Weighted cluster bounds for the extended Hubbard model on a two-dimensional net with four-rings and four sites per cell at n = 1/2

Spin-½ electrons move on an infinite two-dimensional lattice with sites A, B, C and D in each cell. Each cell's bonds, with the far end's cell offset in brackets, are of three types:
  α: A–D, B–D, A–D(1,1), D–B(1,1)
  β: C–D, C–D(1,1)
  γ: A–B(1,0), B–A(0,1)
Coordination numbers are 4 for A and B, 2 for C, and 6 for D.

  H = Σ_bonds [−t T_ij + V n_i n_j] + Σ_sites U d_i,

with T_ij = Σ_σ (c†_iσ c_jσ + h.c.), n_i = n_i↑ + n_i↓ and d_i = n_i↑ n_i↓. Here t = 1, V = −0.5 and U = 10. There are n = 1/2 electrons per site, or 2 per cell, and e is the ground-state energy per site. How well do clusters of 2 to 8 sites bound e from below?

Bounds are rounded outwards (lower ones down, upper ones up), and levels are rounded down unless marked “about”. Unless stated otherwise, gaps and percentages come from the printed numbers.

Single bonds. Sharing each site's terms equally among its bonds writes H − μ Σ n_i, with μ = −3, as a sum of two-site operators h.
  α, 4 per cell (1 = A, 2 = D): h = −T_12 − 0.5 n_1 n_2 + 2.5 d_1 + (5/3) d_2 + 0.75 n_1 + 0.5 n_2. With N = 0 to 4 electrons the lowest levels are 0, 0.625 − 0.125√65 ≥ −0.3828, −0.3672, 71/24 − (1/24)√745 ≥ 1.8210 and 14/3.
  β, 2 per cell (1 = C, 2 = D): h = −T_12 − 0.5 n_1 n_2 + 5 d_1 + (5/3) d_2 + 1.5 n_1 + 0.5 n_2. The levels are 0, 1 − 0.5√5 ≥ −0.1181, 0.3679, 16/3 − (1/6)√205 ≥ 2.9470 and 26/3.
  γ, 2 per cell (1 = A, 2 = B): h = −T_12 − 0.5 n_1 n_2 + 2.5(d_1 + d_2) + 0.75(n_1 + n_2). The levels are 0, −0.25, 0, 2.75 and 6.
A cell has ⟨Σ n_i⟩ = 2, so e ≥ [4 × (−0.3828) + 2 × (−0.1181) + 2 × (−0.25) − 3 × 2]/4 ≥ −2.0669.

Upper bounds come from trial states. Uncorrelated sites, filled at random so as to minimize just the on-site terms, have energy −0.25. A Hartree–Fock state in a tripled cell (local spins up to 0.27, hardly any net spin) gives e ≤ −1.0389. Separate strips holding 5/6 of the bonds, in matrix-product states of bond dimension 120, give e ≤ −1.1353. A gap is the distance from a lower bound to −1.1353, relative to the energy −0.25 + 1.1353 = 0.8853 gained over the uncorrelated sites.

Anderson's clusters. Averaging a ground state over the lattice's symmetries keeps its energy and gives equivalent terms equal means. The equivalent sites are A ~ B. So if a cluster operator h has the same total coefficient, for each type of term, as one cell of H − μ Σ n_i, then 4e − 2μ = ⟨h⟩, which is at least the lowest level λ of h over all sectors of particle number and Sᶻ. Each bound has its own best μ, and a cluster's means refer to a mixture of the lowest states of h with the right density. Several clusters (I, II, …) may share h, and then their λ add. In equal sharing, each of them counts once for every symmetric copy that it has per cell. The table gives the lower bound on e when each total is shared equally, and when the shares are optimized. Sites are named by position, so B10 is site B of cell (1,0).
row | sites | shape | bonds | largest sector | equal weights | optimized | gap | seconds
(a) | A00 C00 D00; A00 B10 A11 | path; path | 1α 1β; 2γ | 9 | −2.0430 | −1.9400 | 91% | 0.1
(b) | A00 B10 D11; C00 D00 D11 | path; path | 1α 1γ; 2β | 9 | −2.1626 | −1.9357 | 90% | 0.1
(c) | A00 C00 B10 D11 | path | 1α 1β 1γ | 36 | −2.0865 | −1.9313 | 90% | 0.1
(d) | A00 C00 B10 A11 D11 | 4-ring, one dangling site | 2α 1β 2γ | 100 | −1.7139 | −1.7071 | 65% | 0.1
(e) | A00 C00 D00 B10 D11 | 4-ring, one dangling site | 2α 2β 1γ | 100 | −1.7387 | −1.6913 | 63% | <0.1
(f) | A00 C00 D00 A01 B11 D11 | three 4-rings, one dangling site | 4α 2β 1γ | 400 | −1.6540 | −1.5952 | 52% | 0.3
(g) | B00 A01 C01 D01 B11 D12 | 4-ring, two dangling sites | 2α 2β 2γ | 400 | −1.7431 | −1.6135 | 54% | 0.2
(h) | A00 B00 C00 D00 A01 B11 D11 | four 4-rings | 5α 2β 2γ | 1225 | −1.5396 | −1.4869 | 40% | 1
(i) | A00 C00 D00 A01 B11 D11 A12 | three 4-rings, two dangling sites | 4α 2β 2γ | 1225 | −1.6265 | −1.5398 | 46% | 0.9
(j) | B00 A01 C01 D01 B11 C12 D12 D23 | 4-ring, four dangling sites | 2α 4β 2γ | 4900 | −1.8025 | −1.5629 | 48% | 10
With equal weights (c), (g) and (j) each lose to some smaller cluster. Optimized, (h) with 7 sites beats every equal-weight row.

Number the sites as listed, from 1. Row (a) has bonds α 13, β 23 in I and γ 12 23 in II. Its optimized weights, at μ = −2.92, round to
  h on I = −4 T_13 − 2 T_23 + 10.12 d_1 + 10 d_2 + 10 d_3 − 2 n_1 n_3 − n_2 n_3 + 2.96 n_1 + 2.92 n_2 + 2.92 n_3.
  h on II = −2(T_12 + T_23)/2 + 4.64(d_1 + d_3)/2 + 5.24 d_2 − (n_1 n_2 + n_2 n_3)/2 + 1.49(n_1 + n_3)/2 + 1.39 n_2.
With 0, 1, 2, … electrons the lowest levels are about 0.00, −1.536, −1.535, 1.38, 10.72, 22.75, 35.72 on I; 0.00, −0.383, −0.385, 0.57, 2.88, 6.38, 11.64 on II. The proved minima give e ≥ [−1.5362 − 0.3847 − 2.92 × 2]/4 ≥ −1.9403. A separate certificate, not shown, has less rounded coefficients, and its own minima over all particle numbers give −1.9400.

Row (e) has bonds α 13 15, β 23 25, γ 14. Its optimized weights, at μ = −1.19, round to
  h = −4(T_13 + T_15)/2 − 2(T_23 + T_25)/2 − 2 T_14 + 16.18 d_1 + 3.82 d_4 + 10 d_2 + 10(d_3 + d_5)/2 − 2(n_1 n_3 + n_1 n_5)/2 − (n_2 n_3 + n_2 n_5)/2 − n_1 n_4 + 1.76 n_1 + 0.62 n_4 + 1.19 n_2 + 1.19(n_3 + n_5)/2.
The levels are about 0.00, −2.56, −4.383, −4.387, −3.78, −2.92, 0.69, 4.54, 10.73, 20.41, 33.52. The proved minimum gives e ≥ [−4.3866 − 1.19 × 2]/4 ≥ −1.6917. A separate certificate with less rounded coefficients gives −1.6913.

Row (f) has bonds α 13 16 35 56, β 23 26, γ 45. Its optimized weights, at μ = −0.9, round to
  h = −1.41(T_13 + T_16)/2 − 2.59(T_35 + T_56)/2 − 2(T_23 + T_26)/2 − 2 T_45 + 2.68 d_1 + 4.51 d_4 + 12.81 d_5 + 10 d_2 + 10(d_3 + d_6)/2 − 1.58(n_1 n_3 + n_1 n_6)/2 − 0.42(n_3 n_5 + n_5 n_6)/2 − (n_2 n_3 + n_2 n_6)/2 − n_4 n_5 + 0.47 n_1 + 0.74 n_4 + 0.59 n_5 + 0.9 n_2 + 0.9(n_3 + n_6)/2.
The levels are about 0.00, −2.42, −4.16, −4.581, −4.581, −4.39, −3.89, −2.15, 0.74, 4.72, 10.47, 19.74, 31.20. The proved minimum gives e ≥ [−4.5809 − 0.9 × 2]/4 ≥ −1.5953. A separate certificate with less rounded coefficients gives −1.5952.

Row (i) has bonds α 13 16 35 56, β 23 26, γ 45 57. In its certificate, at μ = −1.33, h is the sum over rows of the coefficient times the average of the operators.
operators | equal share | mean at equal shares (uncertified) | optimized coefficient, rounded
T_ij on α bonds, total −4:
  T_13, T_16 | 1/2 | 0.88 | −1.22
  T_35, T_56 | 1/2 | 0.57 | −2.78
d_i on A and B, total 20:
  d_1 | 1/4 | 0.02 | 2.65
  d_4, d_7 | 1/2 | 0.01 | 4.3
  d_5 | 1/4 | 0.07 | 13.05
n_i n_j on α bonds, total −2:
  n_1 n_3, n_1 n_6 | 1/2 | 0.19 | −1.08
  n_3 n_5, n_5 n_6 | 1/2 | 0.40 | −0.92
n_i on A and B, total 2.66:
  n_1 | 1/4 | 0.52 | 0.53
  n_4, n_7 | 1/2 | 0.52 | 0.95
  n_5 | 1/4 | 0.77 | 1.18
The terms that leave no choice add −2(T_23 + T_26)/2 − 2(T_45 + T_57)/2 + 10 d_2 + 10(d_3 + d_6)/2 − (n_2 n_3 + n_2 n_6)/2 − (n_4 n_5 + n_5 n_7)/2 + 1.33 n_2 + 1.33(n_3 + n_6)/2.
The levels are about 0.00, −1.94, −3.34, −3.497, −3.500, −3.06, −2.45, −1.67, 0.35, 2.53, 5.19, 8.68, 13.83, 23.51, 34.64. The proved minimum gives e ≥ [−3.4997 − 1.33 × 2]/4 ≥ −1.5400. A separate certificate with less rounded coefficients gives −1.5398. Equal weights let ⟨T_13⟩ exceed ⟨T_35⟩ by 0.31, and the optimum brings both to about 0.72.

Reweighting (i) gains 0.0867, or 18% of its gap at equal weights. By the unrounded bounds of separate runs, reweighting only d_i gives 42% of that gain, only n_i n_j gives 36%, only n_i gives 34% and only T_ij gives 24%. Reweighting all but d_i gives 63%, all but n_i n_j gives over 99%, all but n_i gives 95% and all but T_ij gives 83%.

The gap 0.4045 of (i) splits among the terms of H by the difference of their uncertified means:
term | coefficient per site | mean in the bound | in the best trial state | part of the gap
T_ij on α bonds | −1 | 0.71541 | 0.46444 | 0.251
T_ij on β bonds | −0.5 | 0.70641 | 0.50838 | 0.099
T_ij on γ bonds | −0.5 | 0.77794 | 0.51568 | 0.131
d_i on A and B | 5 | 0.01696 | 0.00891 | −0.040
n_i n_j on α bonds | −0.5 | 0.26109 | 0.31391 | −0.026
n_i n_j on β bonds | −0.25 | 0.09083 | 0.13931 | −0.012
Three smaller terms, not listed, make up 0.002.

Result: −1.4869 ≤ e ≤ −1.1353, a gap of 40%. The lower bound comes from row (h), by a separate certificate that is not shown. The best mean-field energy found, −1.0389, is too high by 0.0964 to 0.4480.